Slowest relaxation of a stirred mixture of 3 species

N particles react by
2A ⇌ A + B, k = 6 forward, 4 back
A + B ⇌ 2C, k = 3 forward, 2 back
2B ⇌ 2C, k = 1 forward, 1 back
at rates k·nn′/N, or k·n(n − 1)/N for like reactants. Bound the master equation's least nonzero decay rate Δ, over all compositions, as N → ∞.

All bounds are rounded outwards (lower ones down, upper ones up). The percentage width comes from the printed bounds.

Write dp/dt = −Hp/N. Detailed balance holds at A:B:C = 2:3:3, so H is similar to a sum of positive terms hᵢⱼ, one for each pair of particles. Two particles: H = [[12,−4,0,0], [−12,7,0,−4], [0,0,2,−2], [0,−3,−2,6]] on AA,AB,BB,CC; and H = 0 on any other pair. So a pair term has norm at most 17.245.

Upper bounds. The fractions obey a′ = −6a² + ab + 2c², b′ = 6a² − 7ab − 2b² + 4c², c′ = 6ab + 2b² − 6c². Near an equilibrium, linear observables are eigenfunctions up to an error of order 1/√N, so each nonzero eigenvalue x of the linearized dynamics is at least Δ. Its matrix is minus the Jacobian. For example, by composition A:B:C,
2:3:3 has [[21,−2,−12], [−3,26,−24], [−18,−24,36]]/8, x(8x² − 83x + 180) = 0, so Δ ≤ (83 − √1129)/16 ≤ 3.0875.

Lower bounds. H² sums products of pair terms that coincide (≥ 0), share one particle (T) or are disjoint (R ≥ 0). If T + tR ≥ κH for n particles and some fixed t, averaging over the n-subsets of N particles gives T + tR(n − 3)/(N − 3) ≥ κH(N − 2)/(n − 2). For large N the left side is at most H², so Δ ≥ κ/(n − 2). For n = 3, κ is the least generalized eigenvalue away from the zero mode. On the classes of connected states on which H acts:
AAA,AAB,ABB,ACC,BBB,BCC: H = [[36,−8,0,0,0,0], [−36,26,−8,−4,0,0], [0,−12,16,−2,0,−4], [0,−6,−2,6,0,0], [0,0,0,0,6,−2], [0,0,−6,0,−6,6]], T = [[1008,−344,64,16,0,0], [−1548,674,−184,−60,0,16], [432,−276,154,20,0,−36], [108,−90,20,12,0,8], [0,0,0,0,24,−8], [0,36,−54,12,−24,20]], (κ − 4)(7κ⁴ − 296κ³ + 2117κ² + 2012κ − 26208) = 0, κ = −3.225
AAC,ABC,BBC,CCC: H = [[12,−4,0,0], [−12,7,0,−12], [0,0,2,−6], [0,−3,−2,18]], T = [[0,0,0,0], [0,24,16,−144], [0,12,8,−72], [0,−36,−24,216]], κ²(κ − 12) = 0, κ = 0
That proves nothing.
For n = 4, t = 1, κ is the least generalized eigenvalue away from the zero mode. On the classes of connected states on which H acts:
the 9 states connected to AAAA: κ = 0.02428
AAAC,AABC,ABBC,ACCC,BBBC,BCCC: H = [[36,−8,0,0,0,0], [−36,26,−8,−12,0,0], [0,−12,16,−6,0,−12], [0,−6,−2,18,0,0], [0,0,0,0,6,−6], [0,0,−6,0,−6,18]], T + R = [[1008,−344,64,48,0,0], [−1548,722,−168,−324,0,48], [432,−252,210,−12,48,−252], [108,−162,−4,252,0,24], [0,0,24,0,48,−96], [0,36,−126,36,−96,276]], 7κ⁵ − 492κ⁴ + 11637κ³ − 111712κ² + 377792κ − 186368 = 0, κ = 0.5901
So Δ ≥ 0.0121.

Lower bounds on Δ as n grows. Knabe's version uses only the n-particle gap ε and the pair term's norm, and the other columns are κ/(n − 2):
n | largest matrix | gap ε of H ≥ | Knabe (ε − 17.245)/(n − 2) | t = 0 | t = 1 | t = 100 | seconds
3 | 6 | 2.046 | none | fails (≈ −3.2) | fails (≈ −3.2) | fails (≈ −3.2) | 0.01
4 | 9 | 4.347 | none | fails (≈ −0.80) | 0.0121 | 0.295 | 0.02
5 | 12 | 6.61 | none | 0.194 | 0.732 | 2.81 | 0.03
7 | 20 | 11.42 | none | 0.686 | 1.24 | 3.026 | 0.03
10 | 36 | 19.64 | 0.299 | 0.882 | 1.65 | 3.059 | 0.03
15 | 72 | 34.67 | 1.34 | 1.00 | 2.04 | 3.072 | 0.06
25 | 182 | 65.73 | 2.10 | 1.08 | 2.44 | 3.0795 | 0.3

So 3.0795 ≤ Δ ≤ 3.0875, a width of 0.26% of the upper bound. A worst state (uncertified) at n = 25, t = 100 has mean composition 27:37:36%, against 25.0:37.5:37.5% for the best equilibrium above.